Two qubits with XY exchange, and one mode with transverse coupling

With Pauli matrices X, Y, Z and an untruncated oscillator a, in units of a's quantum,
H = Z₁ + Z₂ + 0.25(X₁X₂ + Y₁Y₂) + a†a + 0.4X₁(a + a†).
Bound the ground energy E from below, by sums of squares and by constraints on the ground state's moments.

Bounds are rounded outwards (lower ones down, upper ones up). Gaps and percentages come from the printed numbers, unless stated otherwise.

H is real and commutes with Z₁Z₂(−1)^(a†a). A Ritz state with up to 6 quanta gives E ≤ −2.05695832, which is S ≈ 0.0570 below the uncoupled level at −2.000. Dropping the square A†A with A = 0.4X₁ + a leaves −0.16 + Z₁ + Z₂ + 0.25(X₁X₂ + Y₁Y₂), so E ≥ −2.1600, a gap of 1.8 S.

Any other squares A†A may be dropped too, if what remains acts on the qubits alone. Letting A combine a, a† and qubit operators of the same symmetry gives −2.0586, closing 98% of that gap. Further terms in A, the best pair first, with the runners-up in brackets:
Z₁Z₂a and Z₁Z₂a†: −2.057010, 99.9% closed (in their place, the pair with Z₁a would reach about −2.057021 and that with Y₁Y₂a −2.058034).

Pruned and rounded, such a certificate is H = R + Σ Qᵢⱼvᵢ†vⱼ, with Q positive semidefinite and given by its lower triangle:
v = (X₁, iY₁, a, a†),
Q = [0.513; −0.469, 0.449; 0.273, −0.126, 0.962; 0.127, −0.126, 0, 0.038].
Expanding reproduces H's terms with oscillators, here up to adjoints:
X₁a: 0.273 + 0.127 = 0.4
a†a: 0.962 + 0.038 = 1
iY₁a: 0.126 − 0.126 = 0
What remains is R = −1 + 0.062Z₁ + Z₂ + 0.25(X₁X₂ + Y₁Y₂), whose lowest eigenvalue gives E ≥ −2.063. This short version closes 94% of the first gap.

Allowing every A that is linear in the oscillator is the same as minimizing ⟨H⟩ over moments of degree 2 with all ⟨A†A⟩ ≥ 0, and gives −2.056980. An eigenstate also has ⟨[H, O]⟩ = 0, which that optimum violates. Of the most violated cases, these four gain most, with shares from unrounded bounds:
[H, X₁X₂a²] = −0.8X₂a − 2X₁X₂a² + 2i(X₁Y₂a² + Y₁X₂a²) has the mean −0.019. Imposed alone, it closes 73% of what is left.
[H, iX₁Y₂a²] = −0.8iY₂a + 0.5(Z₁a² − Z₂a²) + 2(X₁X₂a² − Y₁Y₂a²) − 2iX₁Y₂a² has the mean 0.017. Imposed alone, it closes 71% of what is left.
[H, iX₁Y₂a†a] = 0.4i(Y₂a − Y₂a†) + 0.5(Z₁a†a − Z₂a†a) + 2(X₁X₂a†a − Y₁Y₂a†a) has the mean 0.0022. Imposed alone, it closes 56% of what is left.
[H, Z₁X₂a] = −0.4iY₁X₂ − 0.5iY₁a − Z₁X₂a + 2iZ₁Y₂a − 0.8i(Y₁X₂a² + Y₁X₂a†a) has the mean 0.0027. Imposed alone, it closes 12% of what is left.
A ground state has ⟨O†[H, O]⟩ ≥ 0 as well, since O cannot lower its energy. One case limits the fourth moment:
O = a²: ⟨0.8X₁a†²a + 2a†²a²⟩ ≤ 0.

In the table O runs over the products whose commutator fits the degree, and ⟨Oᵢ†[H, Oⱼ]⟩ is a positive matrix.
constraints | moments | lower bound | gap/S | time
degree 2: squares | 27 | −2.056980 | 3.8e-4 | 10 ms
and [H, O] | 27 | −2.05695833* | 1.8e-7 | 20 ms
and O†[H, O] | 27 | −2.05695833* | 1.8e-7 | 20 ms
degree 4: squares alone | 65 | −2.056980 | 3.8e-4 | 20 ms
and O†[H, O] for O = a² | 65 | −2.05695834 | 3.5e-7 | 40 ms
and [H, O] | 65 | −2.05695833* | 1.8e-7 | 30 ms
and O†[H, O] | 65 | −2.05695833* | 1.8e-7 | 50 ms
*Proved, but the solver was too inaccurate to tell whether these constraints give more.
Squares of degree 4 alone gain nothing, as their quartic terms cannot cancel. The solver's residuals are bounded with the ground state's ‖aᵏψ‖ ≤ 0.4ᵏ, which follows from taking those powers for O. Maximizing ⟨H⟩ under the last row's constraints gives E ≤ −2.0569583 with no trial state.

With ⟨H⟩ held below the Ritz bound, the sixth row encloses these moments of the equal mixture of ground states:
moment | first row's optimum (uncertified) | proved
⟨Z₁⟩ | −0.960 | [−0.9603, −0.9602]
⟨Z₂⟩ | −0.999 | [−0.9989, −0.9988]
⟨X₁X₂⟩ | −0.011 | [−0.0116, −0.0115]
⟨Y₁Y₂⟩ | −0.002 | [−0.0019, −0.0018]
⟨X₁a⟩ | −0.148 | [−0.1480, −0.1479]
⟨a²⟩ | 0.059 | [0.0591, 0.0592]
⟨a†a⟩ | 0.024 | [0.0238, 0.0239]